Making a bootstrap see the offset charge of a loop of three Josephson junctions

Superconducting islands 1 and 2 and the ground, 0, are joined by the junctions 1–0 (area 0.5), 1–2 (flux phase π) and 2–0. A junction of the default area, 1, has capacitance C and Josephson energy 1, in units of e²/2C. A further capacitance C joins each of 1–0 and 2–0. H = 4(n − g)ᵀc⁻¹(n − g) + V, where c is the capacitance matrix in units of C, nⱼ = −i ∂/∂φⱼ counts Cooper pairs, with no cut-off, the offset charges are g = (0.4, 0.5), and
  V = −0.5 cos φ₁ − cos φ₂ + cos(φ₁ − φ₂).
Bound the ground energy E₀.

Bounds, including those on the charging energy, ε and the shift, are rounded outwards (lower ones down, upper ones up). Gaps and percentages come from the printed numbers.

Here c = [2.5, −1; −1, 3], so the charging energy at g = 0 is (24n₁² + 16n₁n₂ + 20n₂²)/13. With the offsets it is (600n₁² + 400n₁n₂ + 500n₂² − 680n₁ − 660n₂ + 301)/325. With uⱼ = exp(iφⱼ), n − g has the same commutators as n, so squares alone can't prove more than the ground energy at g = 0. But charges are integers, which makes each of these products P nonnegative:
  n₁(n₁ − 1), n₂(n₂ − 1), (n₁ + n₂)(n₁ + n₂ − 1), (n₁ − n₂)(n₁ − n₂ + 1)

Subtracting
  1.3n₁(n₁ − 1) + 0.3(n₁ + n₂)(n₁ + n₂ − 1)
leaves the charging energy (160n₁² + 410n₁n₂ + 805n₂² − 320n₁ − 1125n₂ + 602)/650, which is at least 0.3174 for all real n. Its offset can only raise the energy, so E₀ ≥ 0.3174 + min ε, where ε is the local energy of any exp F under (32n₁² + 82n₁n₂ + 161n₂²)/130 + V. Take
  F = 0.17 cos φ₁ + 0.44 cos φ₂ − 0.54 cos(φ₁ − φ₂)
  ∂₁F = −0.17 sin φ₁ + 0.54 sin(φ₁ − φ₂)
  ∂₂F = −0.44 sin φ₂ − 0.54 sin(φ₁ − φ₂)
  ε = (−161155 − 155240 cos φ₁ − 299931 cos φ₂ + 2312 cos 2φ₁ + 15334 cos(φ₁ + φ₂) + 334966 cos(φ₁ − φ₂) + 77924 cos 2φ₂ + 4131 cos(2φ₁ − φ₂) − 142560 cos(φ₁ − 2φ₂) + 80919 cos(2φ₁ − 2φ₂))/650000
A sum of squares proves ε ≥ −0.76, so E₀ ≥ −0.4426. On the charge states (0, 0), (0, 1), (0, 2), (1, −1), (1, 0),
  H = [301/325, −0.5, 0, 0.5, −0.25; −0.5, 141/325, −0.5, 0, 0.5; 0, −0.5, 981/325, 0, 0; 0.5, 0, 0, 981/325, −0.5; −0.25, 0.5, 0, −0.5, 0.68],
and the vector (0.41, 1, 0.16, −0.16, −0.58) gives E₀ ≤ −0.139.

Level L imposes ⟨O†O⟩ ≥ 0 on products of up to L of V's exponentials, or up to L − 1 and one charge, and ⟨O†PO⟩ ≥ 0 on products of up to L − 1. The duals are checked exactly. The gap is the distance to the best upper bound, relative to the shift E₀(g) − E₀(0) ≈ 0.235.

L | free moments | lower bound without P | with P | gap | seconds
1 | 20 | −0.60 | −0.425 | 0.99 | 0.03
2 | 98 | −0.4341 | −0.2058 | 0.060 | 0.3
3 | 248 | −0.4274 | −0.1932 | 0.0060 | 8

A trial state with all |nⱼ| ≤ 15 gives E₀ ≤ −0.1918. At g = 0, the last bound without P and a similar trial state put E₀(0) in [−0.4274, −0.4271], so the shift lies in [0.2339, 0.2356]. At level 2 the heaviest term with P is about 0.92 O†PO, with P = n₁(n₁ − 1) and O ≈ 1 + 0.1u₂⁻¹ + 0.1u₁u₂⁻¹ + 0.1u₁⁻¹u₂, rounded to tenths and without any smaller terms.

kept at level 2 (selected cases) | lower bound | part of the full gain
no P | −0.4341 | 0%
only ⟨P⟩ ≥ 0 | −0.2885 | 63.8%
only single islands' P | −0.2111 | 97.7%
only P = n₁(n₁ − 1) | −0.2452 | 82.7%
only P = n₂(n₂ − 1) | −0.3358 | 43.1%
only P = (n₁ + n₂)(n₁ + n₂ − 1) | −0.4275 | 2.9%
everything | −0.2058 | 100%

The last optimum without P has ⟨n⟩ = g, and its least ⟨P⟩ is ⟨n₁(n₁ − 1)⟩ = −0.18, which no integer charge allows.

As the first offset varies:

g₁ | E₀, from level 2 and a trial state
0 | [−0.3071, −0.3002]
0.1 | [−0.2996, −0.2916]
0.2 | [−0.2761, −0.2666]
0.3 | [−0.241, −0.229]